A donor with three different masses

The masses along x, y and z are 1, 1.25 and 10. In effective atomic units H = ½p_x² + 0.4p_y² + 0.05p_z² − 1/r. Enclose E, the lowest level with odd parity under x → −x, even parity under y → −y and odd parity under z → −z, in the 3D continuum.

Bounds are rounded outwards (lower ones down, upper ones up). Gaps and percentages come from the printed numbers.

Lowering every inverse mass to 0.1 leaves a Coulomb level with n = 3, so E ≥ −1/(2·0.1·3²) ≥ −0.5556. The kinetic energy contains 0.05(p_x² + p_y² + p_z²), 0.35(p_x² + p_y²) and 0.1p_x². Each can take part of the charge, as a Coulomb problem in 3, 2 and 1 dimensions with n ≥ 3, 3/2 and 1. Shares in the ratio 0.9 : 1.575 : 0.2 give E ≥ −1/5.35 ≥ −0.1870. From above, the trial function r² e^(−λr) with nℓ, abs(m) = 3d, 1 has ⟨H⟩ = (41/140)λ² − (1/3)λ, and λ = 0.57 gives E ≤ −0.0948.

To prove E ≥ ε, show that H − ε has no negative eigenvalue. For a share t of the kinetic energy, write H − ε = [t(p² + λ²)/2 − 1/r] + W. The bracket is diagonal in the Sturmians, which are Coulomb functions with the common exponent λ and ⟨1/r⟩ = 1. Its entries are tλn − 1, with n = radial nodes + ℓ + 1, so only the first few are negative. W is a sum of squares ‖Xψ‖². Projecting each Xψ on a few Sturmians can only lower it, and leaves a finite matrix (Bazley–Fox).

Take t = 0.1, λ = 1.85 and ε = −0.1712, so that W = 0.45p_x² + 0.35p_y² + 0.000075. Drop the last term, which is positive. Let c₁ to c₈ be ψ's coefficients on (nℓ, abs(m)) = (3d, 1), (4d, 1), (5d, 1), (5g, 3), (5g, 1), (6d, 1), (6g, 3), (6g, 1). The bracket is nonnegative on all others, and on these it gives
  −0.445c₁² − 0.26c₂² − 0.075c₃² − 0.075c₄² − 0.075c₅² + 0.11c₆² + 0.11c₇² + 0.11c₈².
Projected on n ≤ 5, the term in p_x² adds
  1.055(c₁ + (17√6/114)c₂ − 0.1149c₃ − (25√2/76)c₄ + 0.5275c₅ − (2√14/133)c₆ − (5√5/76)c₇ + 0.1668c₈)²
  + 1.117(c₂ + (9√14/119)c₃ + (√3/102)c₄ − (√21/238)c₅ − (4√21/119)c₆ − (5√30/68)c₇ + 0.4567c₈)²
  + 0.7555(c₃ + (√42/108)c₄ − (√6/36)c₅ + (√6/4)c₆ + (√105/54)c₇ − (√15/18)c₈)²
  + 0.4625(c₄ + (√10/10)c₇)²
  + 0.4625(c₅ + (√10/10)c₈)²
  + 0.4163(c₆)²
  + 0.4163(c₇)²
  + 0.4163(c₈)².
The term in p_y² adds
  0.2698(c₁ + (2√6/15)c₂ − (√21/21)c₃ + √2 c₄ + (√14/7)c₅ − (√14/35)c₆ + (√5/5)c₇ + (√35/35)c₈)²
  + 0.2590(c₂ − (√21/14)c₆ + (√30/4)c₇ + (√210/28)c₈)².
The sum has the diagonal 0.880, 1.29, 0.797, 1.16, 0.762, 0.870, 1.34, 0.947. Eliminating c₈ down to c₁ gives the pivots 0.947, 1.34, 0.811, 0.688, 1.04, 0.555, 0.495, 0.058. With no negative pivots, E ≥ −0.1712.

Now every square is projected on n ≤ N + 1 and ℓ ≤ max ℓ + 1. The upper bound is Rayleigh–Ritz's on n ≤ N, with its own λ, and both are checked in interval arithmetic.
N | max ℓ | functions | λ | t | lower | upper | gap/binding | seconds, given λ
3 | 2 | 1 | 1.9 | 0.097 | −0.176 | −0.094 | 0.67 | 0.04
4 | 3 | 2 | 1.5 | 0.099 | −0.163 | −0.094 | 0.56 | 0.04
5 | 4 | 5 | 1.6 | 0.099 | −0.144 | −0.1134 | 0.25 | 0.04
7 | 6 | 14 | 1.6 | 0.099 | −0.1277 | −0.1196 | 0.066 | 0.05
9 | 8 | 30 | 1.6 | 0.096 | −0.1235 | −0.12157 | 0.016 | 0.05
12 | 11 | 70 | 1.2 | 0.099 | −0.12248 | −0.12212 | 0.0029 | 0.08
16 | 12 | 154 | 1.5 | 0.099 | −0.122338 | −0.122275 | 5.2e-4 | 0.1
22 | 14 | 336 | 1.5 | 0.099 | −0.1223173 | −0.1223045 | 1.0e-4 | 0.3
30 | 17 | 672 | 1.5 | 0.099 | −0.1223133 | −0.1223106 | 2.2e-5 | 2
The binding energy obeys 0.1223106 ≤ −E ≤ 0.1223133, and relative gaps use its lower end. The earlier lower bounds fall short of the best upper one by 354% (heaviest mass), 53% (split charge) and 40% (the worked projection).

At N = 16 and ε = −0.122338, W = 0.4505p_x² + 0.3505p_y² + 0.0005p_z² + 0.010963. Without the term in p_x², the bound is −0.37; without p_y², the bound is −0.161; without p_z², the bound is −0.12263.

Keeping only the lowest angular momenta, at N = 16 and the same λ, with t searched afresh:
max ℓ | its weight in ψ at N = 30 (uncertified) | lower | upper
2 | 0.6972 | −0.26 | −0.094
4 | 0.2333 | −0.140 | −0.1136
6 | 0.0551 | −0.1253 | −0.1198
8 | 0.0116 | −0.12288 | −0.12167
10 | 0.0023 | −0.12243 | −0.12215

The best Ritz function's moments (uncertified), with the first trial's in brackets, are ⟨1/r⟩ ≈ 0.245 (0.190), ⟨x²⟩ ≈ 18.4 (18.5), ⟨y²⟩ ≈ 5.29 (6.16), ⟨z²⟩ ≈ 4.25 (18.5), ⟨p_x²⟩ ≈ 0.143 (0.139), ⟨p_y²⟩ ≈ 0.0550 (0.0464) and ⟨p_z²⟩ ≈ 0.574 (0.139).

Other levels, bounded the same way:
sector | level | lower | upper | level − E ≥ | ≤
even in x, even in y, even in z | 1 | −1.00663 | −1.00641 | −0.88432 | −0.88409
even in x, even in y, odd in z | 1 | −0.42196 | −0.42191 | −0.29965 | −0.29959
even in x, odd in y, even in z | 1 | −0.20180 | −0.20177 | −0.07949 | −0.07945

Varying the mass along z:
mass along z | binding at least | at most
3 | 0.08714 | 0.08715
7 | 0.11195 | 0.11197
10 | 0.12231 | 0.12232
14 | 0.13181 | 0.13188